Barta bounds for the 3dπ level of CH⁶⁺ at R = 1.5

An electron in ℝ³ has H = −½Δ − 6/r_A − 1/r_B in atomic units, with A and B fixed 1.5 apart. With ξ = (r_A+r_B)/1.5 and η = (r_B−r_A)/1.5, 3dπ is ρe^(iφ)f(ξ)g(η), in cylindrical ρ and φ, where f has no node and g has one node. We enclose its energy E without any integral.

Bounds are rounded outwards (lower ones down, upper ones up). Gaps come from the printed bounds.

For E = −(8/9)p², 2r_Ar_B(H−E) acts on fg as the sum of
X = −(ξ²−1)∂² − 4ξ∂ + p²(ξ²−1) − 10.5ξ and Y = −(1−η²)∂² + 4η∂ + p²(1−η²) − 7.5η.
X's lowest eigenvalue α and Y's second β grow with p and cancel at 3dπ, so α + β ≥ 0 at some p proves E ≥ −(8/9)p². Barta's inequality, applied between the nodes, keeps them within the ranges of Xf/f and Yg/g for trial functions with the right numbers of nodes. These ratios have poles unless Xf and Yg vanish at the nodes.

From below, take p = 1.74, t = (ξ−1)/(ξ+1) in [0,1), and f = (ξ+1)^(1.02) e^(−1.74ξ)h(t). Then Xf/f has the term (3.48×3.02 − 10.5)ξ ≥ 0.0096, and the rest is −5.5896 − 2.0604t − [t(1−t)²h″ + (2 − 6.92t − 2.04t²)h′]/h. Put h = exp(∫v dt) with v = 0.26. That makes the rest
−6.1096 − 0.3288t + 0.6656t² − 0.0676t³,
whose turning and end values are −6.1096 at t = 0, −6.1513 at 0.26 and −5.8404 at 1. Adding the ξ term's 0.0096, α ≥ −6.142.
Put g = (η−0.51)exp(∫v dη) with v = ℓ + (η−0.51)(0.18 − 0.07η), where ℓ ≈ 1.3786 has the least degree that makes Yg vanish at 0.51. Then Yg/g = 3.0276 − 7.5η − 3.0276η² − (1−η²)(1.8715 + 0.4151η − 0.1336η² − 0.0302η³ + 0.0049η⁴) + 4η(1.2868 + 0.2157η − 0.07η²) − (−5.0461 − 2.8971η − 0.36η² + 0.14η³), the last bracket coming from differentiating the factor (η−0.51). That is
6.2023 + 0.1291η + 0.2003η² + 0.0253η³ − 0.1385η⁴ − 0.0302η⁵ + 0.0049η⁶,
whose turning and end values are 6.1447 at η = −1, 6.3948 at 0.95 and 6.3931 at 1. So β ≥ 6.144, α + β ≥ 0.002, and E ≥ −(8/9)(1.74)² ≥ −2.692. Here and below, coefficients are shown rounded, but each step and value uses the exact ones.

From above, take p = 1.71, and f = (ξ+1)^(1.07) e^(−1.71ξ)h(t). Then Xf/f has the term (3.42×3.07 − 10.5)ξ ≤ −0.0006, and the rest is −5.799 − 2.215t − [t(1−t)²h″ + (2 − 6.7t − 2.14t²)h′]/h. Put h = exp(∫v dt) with v = 0.25. That makes the rest
−6.299 − 0.602t + 0.66t² − 0.063t³,
whose turning and end values are −6.299 at t = 0, −6.443 at 0.49 and −6.304 at 1. Adding the ξ term's −0.0006, α ≤ −6.30.
Put g = (η−0.5)exp(∫v dη) with v = ℓ + (η−0.5)(0.16 − 0.05η), where ℓ ≈ 1.333 has the least degree that makes Yg vanish at 0.5. Then Yg/g = 2.924 − 7.5η − 2.924η² − (1−η²)(1.756 + 0.364η − 0.091η² − 0.019η³ + 0.003η⁴) + 4η(1.253 + 0.185η − 0.05η²) − (−5.013 − 2.767η − 0.32η² + 0.1η³)
= 6.182 − 0.084η − 0.017η² + 0.082η³ − 0.094η⁴ − 0.019η⁵ + 0.003η⁶,
whose turning and end values are 6.093 at η = −1, 6.205 at −0.42 and 6.053 at 1. So β ≤ 6.21, α + β ≤ −0.09, and E ≤ −(8/9)(1.71)² ≤ −2.599.

At p = 1.74, α's floor −6.142 becomes −7.65 without the coefficient 0.26. At p = 1.74, β's floor 6.144 becomes 4.81 with the node 0.51 at 0.46, 5.09 with the node 0.51 at 0.56, 5.05 without the coefficient 0.18 and 5.72 without the coefficient −0.07. Without (ξ+1)^(1.02), Xf/f would fall like −3.54ξ and give no bound.

Tuning p, the nodes and the polynomials in the two exponents, of the listed degrees in t and η, gives these bounds on E. It starts from a fit to the finite-difference results below. The slack is how far the floors lie under α and β at the true p.
degrees | lower | upper | gap/(−E) | slack under α, β | time
0, 1 | −3.41 | −2.40 | 38% | 2, 1 | 30 ms
0, 2 | −3.05 | −2.47 | 22% | 2, 0.2 | 50 ms
1, 3 | −2.668 | −2.633 | 1.3% | 0.01, 0.01 | 70 ms
1, 4 | −2.665 | −2.635 | 1.1% | 0.01, 0.0003 | 70 ms
2, 5 | −2.66186 | −2.66118 | 0.026% | 0.002, 8×10⁻⁵ | 70 ms
3, 7 | −2.661438 | −2.661401 | 0.0014% | 2×10⁻⁵, 3×10⁻⁶ | 90 ms
4, 9 | −2.6614326 | −2.6614314 | 4.5×10⁻⁵% | 3×10⁻⁶, <10⁻⁶ | 0.1 s

Finite differences, uncertified, give E ≈ −2.66143 and α = −β ≈ −6.214, with g vanishing at η ≈ 0.504.